The ground-state spin of spins 5/2 on a triakis tetrahedron

All 8 sites have spin s = 5/2. H = Σ J Sᵢ·Sⱼ over 18 bonds:
J = 1 on the path 1–2–…–8, 1–4, 1–7, 2–4, 2–6, 2–7, 2–8, 3–6, 4–6, 4–7, 5–7, 6–8
Without diagonalizing, which total spin from 0 to 20 has the least energy E(S)? M is the total Sᶻ.

Bounds are rounded outwards (lower ones down, upper ones up). Differences and the percentage come from the printed bounds.

Lieb–Mattis fails on the loop 1–2–4–1, with its 3 antiferromagnetic bonds. A best collinear state turns 2, 4, 6 down and frustrates 1–7, 2–4, 2–6, 4–6, 5–7, 7–8, for an energy −112.5 + 2×37.5 = −37.5 and |M| = 5. Others tie with it at |M| = 0.

S(A) sums the spins on the sites A, and a ⊗ b → c gives the sizes of two spins and of their sum. In a coupled state Sᵢ acts as gᵢS(A) (projection theorem), with g = 1 at first. Joining A to B adds the energy K times the product S(A)·S(B), where K = Σ J gᵢgⱼ over the bonds between them:
  Align S(1,3,5) to 15/2: g = 1/3.
  Align S(2,6,7) to 15/2: g = 1/3, inner bonds 3×1×6.25 = 18.75.
  S(2,6,7) with S₈, 15/2 ⊗ 5/2 → 5: product (30 − 63.75 − 8.75)/2 = −21.25, K = 3×1×(1/3) = 1, energy −21.25; g scales by (63.75 − 21.25)/30 = 17/12 and −5/12.
  S(2,6,7,8) with S₄, 5 ⊗ 5/2 → 11/2: product (35.75 − 30 − 8.75)/2 = −1.5, K = 3×1×(17/36) = 17/12, energy −2.125; g scales by (30 − 1.5)/35.75 = 114/143 and 29/143.
  S(1,3,5) with S(2,4,6,7,8), 15/2 ⊗ 11/2 → 2: product (6 − 63.75 − 35.75)/2 = −46.75, K = 6×1×(1/3)×(323/858) + 3×1×(29/143)×(1/3) = 410/429, energy −3485/78.
So min E ≤ 18.75 − 21.25 − 2.125 − 3485/78 < −49.304, with S = 2. A matrix-product state certifies E(2) ≤ −52.764. Any sector with a lower bound above that is out.

Split H − 8.4375M into solvable pieces and their symmetry images, whose minima add up to a lower bound. M′ is a piece's own M:
  0.25 S₂·S(1,3) − 1.125M′ is least at 5/2 ⊗ 5 → 7/2: 0.25×(−11.5) − 1.125×(7/2) = −6.8125 [12 images]
  0.25 S(1,2,4,7)² − 1.6875M′ is least at spin 3: 0.25×12 − 1.6875×3 = −2.0625; likewise S(2,3,4,6)², S(2,6,7,8)² and S(4,5,6,7)²
Bonds in several pieces get their full J: 0.5 + 2×0.25 = 1 on 1–2; 2×0.5 = 1 on 2–4 (and bonds equivalent by symmetry). The pieces' fields total 1.6875 + 6×1.125 = 8.4375 on 1, 3, 5, 8; 3×1.6875 + 3×1.125 = 8.4375 on 2, 4, 6, 7. Subtract the squares' s(s+1) terms, 35. The sum is −12×6.8125 − 4×2.0625 − 35 = −125, so at M = S, E(S) ≥ −125 + 8.4375S. That reaches −52.764 at S ≈ 8.56, and excludes S ≥ 9.

A moment bound minimizes ⟨H⟩ requiring only ⟨O†O⟩ ≥ 0 for spin polynomials O of a given degree (at degree 3, scalars and vectors on connected sites), and that S² acts as S(S+1) in the moments used. Optimality adds two facts about a sector's lowest state: ⟨[H, Sᵢ·Sⱼ×Sₖ]⟩ = 0, and ⟨[O, [H, O]]⟩ ≥ 0 for O = Σ c Sᵢ·Sⱼ. Certified bounds on E(S) (costs are for S = 2), with a dash where one wasn't run:
S | multiplets | degree 1 (4 moments, <0.1 s) ≥ | degree 2 (36, <0.1 s) ≥ | + optimality (36, <0.1 s) ≥ | + degree 3 (211, 0.2 s) ≥ | trial ≤
0 | 2666 | −52.501 | – | – | – | –
1 | 7700 | −58.199 | −52.270 | −52.187 | −51.801 | −51.476
2 | 11,900 | −60.409 | −53.499 | −53.437 | −53.023 | −52.764
3 | 14,875 | −61.235 | −53.570 | −53.494 | −53.068 | −52.749
4 | 16,429 | −60.822 | −52.507 | – | – | −51.739
5 | 16,576 | −59.231 | −50.325 | – | – | –
6 | 15,520 | −56.496 | −47.015 | – | – | –
7 | 13,600 | −52.642 | – | – | – | –
8 | 11,200 | −47.685 | – | – | – | –
The spins not listed are already excluded.

Degree 1 removes S = 0, 7 and 8; degree 2 removes S = 1, 4, 5 and 6; optimality removes none; degree 3 removes none. E(2) is enclosed to 0.259 (0.49% of 52.764). The bounds don't decide between S = 2 and 3. The trial energy for S = 3 is 0.015 above that for 2, and E(3) is enclosed to 0.319. The collinear 0 and 5 are ruled out.

Uncertified mean ⟨Sᶻᵢ⟩ at M = S = 2 in the last relaxation (trial state in brackets): 1.64 (1.65) on {1,3,5,8}, −1.14 (−1.15) on {2,4,6,7}.